Ground state of 4 logarithmic charges on the half-line x > −3 beside 2 fixed charges

4 classical unit charges move on the half-line x > −3, with the pair energy −ln|x − x′|. Each also has the energy U(x) = (1/2)x − 5 ln|x + 3| − 2 ln|x|, from a uniform field, a charge 5 fixed at −3 and a charge 2 fixed at 0. Find the lowest energy E₀, and how many charges lie on each side of 0.

Bounds, including the cost of any other n, are rounded outwards (lower ones down, upper ones up). Gaps come from the printed bounds.

With the order fixed, and the number n of charges left of 0, every term is convex, so the energy lies above its tangent plane and a stationary point is that sector's minimum. Following Stieltjes, let y = Π(x − x_i). The force on x_i from the other mobile charges is y″/(2y′), and must equal U′ = 1/2 − 5/(x + 3) − 2/x. So (x² + 3x)y″ + (−x² + 11x + 12)y′ vanishes at all 4 zeros of y, and is a multiple of y. The leading power fixes the factor as −4x + λ, with λ still free.

Moving −4xy to the left leaves a tridiagonal eigenvalue problem for λ:
1 ↦ 4x
x ↦ 3x² + 11x + 12
x² ↦ 2x³ + 24x² + 30x
x³ ↦ x⁴ + 39x³ + 54x²
x⁴ ↦ 56x⁴ + 84x³
The leading minors of λ minus this matrix, by the three-term recursion, are
λ
λ² − 11λ − 48
λ³ − 35λ² + 126λ + 1152
λ⁴ − 74λ³ + 1383λ² − 2574λ − 39744
λ⁵ − 130λ⁴ + 5443λ³ − 77082λ² + 93816λ + 2128896

The last has 5 real roots. Each gives a y with a different n, as isolating its zeros in interval arithmetic shows, so every sector is covered. Σx and E use the unrounded zeros.
λ | Σx | zeros | n | E, at least
−4.134 | 60.134 | 6.342, 11.196, 17.205, 25.391 | 0 | −60.275860
8.7 | 47.3 | −1.063, 9.157, 15.444, 23.761 | 1 | −54.4940
23.788 | 32.212 | −1.471, −0.701, 12.844, 21.54 | 2 | −44.7087
41.091 | 14.909 | −1.75, −1.085, −0.504, 18.247 | 3 | −30.6425
60.555 | −4.555 | −1.955, −1.378, −0.839, −0.382 | 4 | −11.8943
Each sector attains its E, so −60.275860 ≤ E₀ ≤ −60.275859, with n = 0. Any other n costs at least 5.7 more. For n = 0, y ≈ x⁴ − 60.13x³ + 1255x² − 10686x + 31019.

Cluster bounds, for comparison. Averaging over all subsets of m charges, E is 12/(m(m − 1)) times the mean energy of a subset in the weaker field tU, with t = (m − 1)/3. The same equation gives a subset's minimum. The last column is the gap per pair, relative to the unit coupling.
m | t | best positions | minimum | factor | lower bound | gap
2 | 1/3 | 7.914, 22.144 | −10.44760 | 6 | −62.686 | 40%
3 | 2/3 | 6.879, 14.009, 24.209 | −30.53901 | 2 | −61.079 | 13%